The Hartree–Fock weight in pyrazinamide, from energy moments

Pyrazinamide, C₅H₅N₃O, has the SMILES NC(=O)c1cnccn1, whose order numbers its heavy atoms. It is held planar, with these (y, z) in Å: N1 (−0.89, 2.41), C2 (0.32, 1.79), O3 (1.40, 2.37), C4 (0.24, 0.28), C5 (1.41, −0.47), N6 (1.39, −1.81), C7 (0.19, −2.38), C8 (−0.99, −1.63), N9 (−0.97, −0.29), H on N1 (−1.74, 1.86), H on N1 (−0.92, 3.42). The other hydrogens lie on the outer bisectors, with C–H = 1.09 Å. Ĥ is the Coulomb Hamiltonian of 8 of its 10 valence π electrons (56 electrons in all are frozen) in 8 orbitals: π₂² π₃² π₄² π₅² of Hartree–Fock (RHF) in 6-31G, and the 4 virtual π combinations closest to the STO-3G space. Its rounded integrals define a finite-basis problem, not the continuum one. Energies are in mEh, with totals counted from E(RHF) = −430.272 Eh. The Fock levels are π₂ −567, π₃ −455, π₄ −413 (63% on N1), π₅ −383 (25% on C8), π₆ 125 (26% on N9), π₇ 160 (37% on C5), π₈ 282 (40% on C2) and π₉ 411 (22% on C4). Percentages are uncertified weights of orbitals on atoms and, below, of vectors in excitations i → a of the RHF determinant (only the largest are listed).

ψ is the lowest of 1764 ¹A′ states (in Cs), with energy E₀. Bound w = |⟨Φ|ψ⟩|², for the RHF determinant Φ, from its Lanczos coefficients a_k (diagonal) and b_k, which encode its energy moments, and a sharp floor under the second level. Bounds are rounded outwards. Widths are taken from the printed bounds; other table entries, intermediate steps and diagnostics use unrounded values.

As exceptions, (V/D)², the share of the variance and the share of the slack come from the printed numbers.

The second ¹A′ level (48% π₅ → π₆), rounded down, is β = 179. A verified Cholesky factorization of Ĥ − β plus a rank-one term proves that only ψ lies below it (this step needs the whole matrix, and is not timed below). So w is Φ's whole weight below 179. These are the heaviest excitations in ψ, each with the norm V and mean energy D of its part of ĤΦ, and the first-order weight (V/D)² (all uncertified):
excitation | coupling V | energy D | (V/D)² | weight in ψ
π₃ π₅ → π₆ π₇ | 87 | 779 | 0.012 | 0.012
π₃² → π₆² | 75 | 725 | 0.011 | 0.010
π₅² → π₇² | 68 | 649 | 0.011 | 0.0095
π₃² → π₆ π₇ | 38 | 753 | 0.0025 | 0.0051
π₃ π₅ → π₇² | 23 | 705 | 0.0011 | 0.0033

Their V² make up 32% of the variance, b₁² = 250.25². With a₁ = 0, Cantelli's inequality gives w ≥ 179²/(179² + 250.25²) ≈ 0.338. Next, a₂ = 933.33, so the Ritz values are 466.665 ∓ √(466.665² + 250.25²) = −62.86 and 996.19. As E₀ is below the first, averaging (Ĥ − 996.19)² in Φ gives w ≤ (250.25² + 996.19²)/1059.05² ≈ 0.941 (Gauss). For the other side, the pivots of the Lanczos matrix minus β start from d₁ = −179, with d₂ = 933.33 − 179 + 250.25²/179 = 1104.2. Closing the chain with a* = β + b₂²/d₂ = 179 + 437.50²/1104.2 = 352.3 makes β an eigenvalue, with the levels −102, 179 and 1208.7 (Gauss–Radau) and the lowest eigenvector (1, −0.4075, 0.3924). No spectrum with these moments has less weight below β (Chebyshev–Markov–Stieltjes), so w ≥ 1/(1 + 0.4075² + 0.3924²) ≈ 0.757.

Repeating this for 9 steps (23 ms to find a_k and b_k), the lowest levels also enclose E₀ (Lehmann, Ritz). The last column uses the uncertified w = 0.90631:
k | a_k | b_k | d_k | a* | E₀ ≥ | E₀ ≤ | w ≥ | w ≤ | width/(1 − w)
1 | 0 | 250 | −179 | −171 | −349.9 | 0 | 0.338 | 1 | 7.1
2 | 933 | 438 | 1104 | 352 | −102.0 | −62.8 | 0.757 | 0.941 | 2.0
3 | 1405 | 682 | 1052 | 621 | −80.3 | −71.5 | 0.862 | 0.919 | 0.61
4 | 1816 | 820 | 1194 | 742 | −75.9 | −73.5 | 0.892 | 0.911 | 0.20
5 | 2113 | 810 | 1371 | 657 | −74.57 | −74.04 | 0.9024 | 0.9075 | 0.054
6 | 2125 | 875 | 1468 | 701 | −74.27 | −74.14 | 0.9054 | 0.9068 | 0.015
7 | 1924 | 997 | 1223 | 992 | −74.211 | −74.171 | 0.90602 | 0.90650 | 0.0051
8 | 2199 | 1106 | 1207 | 1192 | −74.197 | −74.181 | 0.90619 | 0.90640 | 0.0022
9 | 2433 | 1143 | 1240 | 1233 | −74.1922 | −74.1863 | 0.906257 | 0.906345 | 0.00094

At k = 3, 78% of the slack is in the lower bound, whose spectrum puts 0.080 at 179. The true second level has 7.3×10⁻⁵, and the heaviest excited levels have 0.0045 at 452 (16% π₂ → π₇), 0.012 at 483 (14% π₅² → π₆ π₇) and 0.012 at 491 (16% π₄ → π₉), uncertified. Lowering β to 52 or −24 would leave w ≥ 0.751 or 0.382. Knowing E₀ = −74.19 would give Eckart's w ≥ 179/253.19 ≈ 0.706, and Gordon's w ≤ 1/(1 + (74.19/250.25)²) ≈ 0.920, and then [0.880, 0.909] at k = 2, [0.9003, 0.9070] at k = 3 and [0.9048, 0.9065] at k = 4.